When does a Dirac level dive? Critical couplings of an exponential charge in two dimensions

In the continuum in two dimensions (ħ = c = 1, unit mass), the radial Dirac equations are G′ + κG/r = (1 + E − V)F and F′ − κF/r = (1 − E + V)G. Here V = −ζf, with f = (1 − (1 + 0.56r)e^(−1.12r))/r. For κ = −1/2, 1/2 and −3/2, bound the ζ at which the lowest level reaches the lower continuum, E = −1. Errors are relative to that ζ.

Bounds are rounded outwards (lower ones down, upper ones up). Errors come from the printed numbers.

At E = −1, eliminating F leaves the form ∫[(G′ + κG/r)²/(ζf) + (2 − ζf)G²] dr, which is positive until the level dives. Completing the square with any y(r) gives ζ ≥ inf L, where L = (2 + y′ − 2κy/r)/((1 + y²)f). Setting the form to zero for a trial G, with averages in G², gives ζ ≤ (1 + √(1 + PK))/P, with P = ⟨f⟩ and K = ⟨(G′/G + κ/r)²/f⟩. From a simple start, and with coefficients from convex optimization, each step adds the term that does best and can be rounded and proved in interval arithmetic, with near ties going to the shorter formula. A few of the others, picked by rank, are compared with it, using unrounded and uncertified optima. The tables give L at a few radii, the lower bound's error, and the time to round and prove it. Errors are measured from the middle of a validated node count's interval.

Take κ = −1/2.
1. With y = 0.3, L = (2 + 0.3/r)/(1.09f) ≥ 4.26, tightest at r ≈ 0.81.
2. Adding e^(−0.2r) removes 99% of the error. That gain would be 98% as large with r/(25 + r²) and 39% with 1/(0.5 + r). With y = 1.815 − 1.815e^(−0.2r), y′ + y/r = 1.815/r + 0.363(r − 5)e^(−0.2r)/r and L ≥ 4.8262, tightest at r ≈ 1.1.
3. Adding r e^(−0.2r) removes 51% of the error. That gain would be 94% as large with e^(−0.5r) and 85% with 1/(0.5 + r). With y = 1.95 − 1.95e^(−0.2r) − 0.0292r e^(−0.2r), y′ + y/r = 1.95/r + 0.39(r − 5)e^(−0.2r)/r + 0.00584(r − 10)e^(−0.2r) and L ≥ 4.8291, tightest at r ≈ 0.53 and 1.8.
4. Adding r/√(1 + r²) removes 46% of the error. That gain would be 53% as large with r/(25 + r²) and 17% with 1/(0.05 + r). With y = 2.17 − 2.17e^(−0.2r) − 0.095r e^(−0.2r) + 0.0204r/√(1 + r²), y′ + y/r = 2.17/r + 0.434(r − 5)e^(−0.2r)/r + 0.019(r − 10)e^(−0.2r) + 0.0204(2 + r²)/(1 + r²)^(3/2) and L ≥ 4.8304, tightest at r ≈ 0.72 and 2.2.
A node count gives 4.83193 < ζ < 4.83194.
step | L(0.1) | L(0.46) | L(0.98) | L(1.7) | L(3) | error | time
1 | 8.21 | 4.50 | 4.29 | 4.79 | 6.37 | 12% | 10 ms
2 | 4.8519 | 4.8295 | 4.8262 | 4.8294 | 4.8951 | 0.12% | 90 ms
3 | 4.8458 | 4.8294 | 4.8311 | 4.8294 | 4.8586 | 0.059% | 0.2 s
4 | 4.8447 | 4.8317 | 4.8309 | 4.8312 | 4.8364 | 0.032% | 0.2 s
G = √r e^(−0.84r) has P = 0.4704 and K = ⟨0.84²/f⟩ ≈ 1.55379, so ζ ≤ 4.923 (1.9%). G = √r e^(−0.33r²) has P ≈ 0.479285 and K = ⟨(0.66r)²/f⟩ ≈ 1.58081, so ζ ≤ 4.853 (0.44%).

Take κ = 1/2.
1. With y = −0.3, L = (2 + 0.3/r)/(1.09f) ≥ 4.26, tightest at r ≈ 0.81.
2. Adding 1/√r removes 93% of the error. That gain would be 96% as large with 1/(0.5 + r). With y = 1.3 − 1.67/√r, y′ − y/r = −1.3/r + 2.505/r^(3/2) and L ≥ 5.666, tightest at r ≈ 0.46 and 1.7.
3. Adding r/(4 + r²) removes 69% of the error. That gain would be 94% as large with r e^(−0.5r). With y = 2 − 2.048/√r − 1.573r/(4 + r²), y′ − y/r = −2/r + 3.072/r^(3/2) + 3.146r²/(4 + r²)² and L ≥ 5.734, tightest at r ≈ 0.34, 1.3 and 3.0.
A node count gives 5.76423 < ζ < 5.76424.
step | L(0.2) | L(0.68) | L(1.3) | L(2.1) | L(3) | error | time
1 | 5.78 | 4.29 | 4.46 | 5.21 | 6.37 | 26% | 10 ms
2 | 6.107 | 5.714 | 5.702 | 5.713 | 6.090 | 1.7% | 60 ms
3 | 5.882 | 5.793 | 5.736 | 5.751 | 5.735 | 0.52% | 0.2 s
G = r^(3/2) e^(−1.2r) has P = 249137/585640 ≈ 0.425410 and K = ⟨(2/r − 1.2)²/f⟩ ≈ 2.77380, so ζ ≤ 5.822 (1.0%). G = r² e^(−1.5r) has P ≈ 0.424525 and K = ⟨(2.5/r − 1.5)²/f⟩ ≈ 2.59952, so ζ ≤ 5.7721 (0.14%).

Take κ = −3/2.
1. With y = 0.4, L = (2 + 1.2/r)/(1.16f) ≥ 5.48, tightest at r ≈ 1.3.
2. Adding r/√(25 + r²) removes 98% of the error. That gain would be 99.6% as large with e^(−0.2r). With y = 0.024 + 1.515r/√(25 + r²), y′ + 3y/r = 0.072/r + 1.515(100 + 3r²)/(25 + r²)^(3/2) and L ≥ 5.9979, tightest at r ≈ 0.91 and 2.3.
3. Adding r/(1 + r²) removes 46% of the error. That gain would be 96% as large with r e^(−5r). The constant drops out. With y = 1.54r/√(25 + r²) + 0.0338r/(1 + r²), y′ + 3y/r = 1.54(100 + 3r²)/(25 + r²)^(3/2) + 0.0676(2 + r²)/(1 + r²)² and L ≥ 6.0021, tightest at r ≈ 0.87 and 2.2.
A node count gives 6.00708 < ζ < 6.00709.
step | L(0.4) | L(0.91) | L(1.5) | L(2.3) | L(4) | error | time
1 | 7.91 | 5.72 | 5.51 | 6.05 | 8.23 | 8.8% | 0.4 s
2 | 6.0862 | 5.9980 | 6.0040 | 5.9987 | 6.142 | 0.15% | 80 ms
3 | 6.0105 | 6.0023 | 6.0057 | 6.0024 | 6.145 | 0.083% | 0.1 s
G = r^(3/2) e^(−1.2r) has P = 249137/585640 ≈ 0.425410 and K = ⟨1.2²/f⟩ ≈ 3.51693, so ζ ≤ 6.065 (0.96%). G = r² e^(−1.6r) has P ≈ 0.434258 and K = ⟨(0.5/r − 1.6)²/f⟩ ≈ 3.68264, so ζ ≤ 6.0154 (0.14%).

The local and trial bounds alone prove that κ = −1/2 dives before κ = 1/2, and prove that κ = 1/2 dives before κ = −3/2.